A one-dimensional cluster A₂BC with contact forces

The real line holds two bosons A of mass 1, one particle B of mass 3 and one particle C of mass 5. H = Σpᵢ²/2mᵢ + Σgᵢⱼδ(xᵢ − xⱼ) over six pairs (ħ = 1), where g(AA) = −1, g(AB) = 2, g(AC) = −4 and g(BC) = −4. Is A₂BC stable, and where is the bottom E of its spectrum?

Decimal bounds, including those on the margin of stability, are rounded outwards (lower ones down, upper ones up). Percentages come from the printed bounds.

A pair of reduced mass μ has the cusp exp(−κ|x|), with κ = −μg: κ(AA) = 1 × 1/2 = 1/2, κ(AB) = −2 × 3/4 = −3/2, κ(AC) = 4 × 5/6 = 10/3 and κ(BC) = 4 × 15/8 = 15/2. So A₂ is bound at −½ × 1/2 × 1 = −1/4, AC is bound at −½ × 10/3 × 4 = −20/3 and BC is bound at −½ × 15/2 × 4 = −15.

Hall–Post: the internal kinetic energy is the sum of the pairs' relative ones with weights (mᵢ + mⱼ)/10, and each weight divides that pair's energy. Dropping the AB repulsion leaves E ≥ −(1/4)/(1/5) − 2 × (20/3)/(3/5) − 15/(4/5) = −380/9 ≥ −42.2223.

Barta: E is at least the least Hψ/ψ of any positive ψ. The product ψ of the six cusps cancels every δ, and decays in each gap at the rate a = Σκ of the pairs spanning it. With vᵢ = −∂ᵢ ln ψ/mᵢ, the six orderings up to reflection have
ordering | a | v | Hψ/ψ = −Σ½mv² | probability
AABC | 7/3, 11/3, 85/6 | −7/3, −4/3, −7/2, 17/6 | −49/18 − 8/9 − 147/8 − 1445/72 = −757/18 | 0.1227
AACB | 7/3, 11/3, 9/2 | −7/3, −4/3, −1/6, 3/2 | −49/18 − 8/9 − 5/72 − 27/8 = −127/18 | 0.3862
ABAC | 7/3, 59/6, 85/6 | −7/3, −5/2, −13/3, 17/6 | −49/18 − 75/8 − 169/18 − 1445/72 = −374/9 | 0.0457
ABCA | 7/3, 59/6, 7/3 | −7/3, −5/2, 3/2, 7/3 | −49/18 − 75/8 − 45/8 − 49/18 = −184/9 | 0.2777
ACAB | 7/3, 59/6, 9/2 | −7/3, −3/2, 16/3, 3/2 | −49/18 − 45/8 − 128/9 − 27/8 = −467/18 | 0.1440
BAAC | 9/2, 59/6, 85/6 | −3/2, −16/3, −13/3, 17/6 | −27/8 − 128/9 − 169/18 − 1445/72 = −847/18 | 0.0237
The least value, in BAAC, proves E ≥ −847/18 ≥ −47.0556. The probabilities go as 1/Πa, and averaging with their unrounded values gives E ≤ −20.3137.

The v need not be a gradient. Squaring ∂ᵢ + mᵢvᵢ proves E ≥ −max Σ½mv² whenever the separation speeds of two neighbours, before and after their exchange, add up to at least −2g: 2 for AA, −4 for AB, 8 for AC and 8 for BC. The optimum rounds to this, with v reversed and negated in mirror images.
ordering | v | Σ½mv²
AABC | −1.94, −0.94, −2.56, 2.11 | 23.28425
AACB | −3.68, −2.68, −0.46, 2.87 | 23.24675
ABAC | −1.35, −1.62, −4, 2.04 | 23.25185
ABCA | −2.31, −2.63, 1.37, 3.33 | 23.2801
ACAB | −3.82, −0.92, 4.86, 1.18 | 23.3106
BAAC | −0.54, −4.27, −3.27, 1.83 | 23.27255
In ABCA, for instance, AB has −0.32 − 3.68 = −4 with BACA, BC has 4 + 4 = 8 with ACBA and CA has 1.96 + 6.04 = 8 with ABAC. Hence E ≥ −23.3106.

For an upper bound, let the rate in a gap depend freely on the two groups that it separates: a = 2.8 for A–ABC, 6.2 for B–A₂C, 12.6 for C–A₂B, 4.8 for A₂–BC and 9.9 for AB–AC.
ordering | probability | v | Σ½mv² | contacts Σga
AABC | 0.1449 | −2.8, −2, −2.6, 2.52 | 31.94 | −2.8 + 9.6 − 50.4 = −43.6
AACB | 0.2944 | −2.8, −2, −0.28, 31/15 | 12.52 | −2.8 − 19.2 − 24.8 = −46.8
ABAC | 0.0702 | −2.8, −71/30, −2.7, 2.52 | 31.84 | 5.6 + 19.8 − 50.4 = −25
ABCA | 0.3161 | −2.8, −71/30, 1.42, 2.8 | 21.28 | 5.6 − 39.6 − 11.2 = −45.2
ACAB | 0.1427 | −2.8, −1.42, 3.7, 31/15 | 22.21 | −11.2 − 39.6 + 12.4 = −38.4
BAAC | 0.0317 | −31/15, −3.7, −2.7, 2.52 | 32.77 | 12.4 − 9.9 − 50.4 = −47.9
The unrounded entries give E ≤ −21.6496, and sums of 3, 8 and 24 such functions, with identical particles told apart and then symmetrized, give −21.8782, −22.1424 and −22.2051 (1.5 s).

Against E ≤ −22.2051, relative gaps are 90% for Hall–Post, 112% for Barta and 4.8% for the unrounded v, whose bound is −23.2756 (20 ms). Dropping the AB repulsion lowers that to −30.874. Uncertified, the optimum's multipliers (and the trial state) give probability 0.262 (0.317) to ABCA, 0.226 (0.265) to AACB and 0.185 (0.160) to AABC, the trial state's three likeliest orderings, while ⟨δ⟩ is 1.61 (1.58) for AA, 1.25 (1.63) for AB, 2.96 (2.78) for AC and 6.57 (6.79) for BC.

The same bound on the fragments gives thresholds of at least −18.3701 for A + ABC, at least −15.2939 for B + A₂C, −61/4 for A₂ + BC, −20/3 for AB + AC and at least −0.2501 for C + A₂B. So A₂BC is stable, by at least 3.8350, or about 17% of |E|.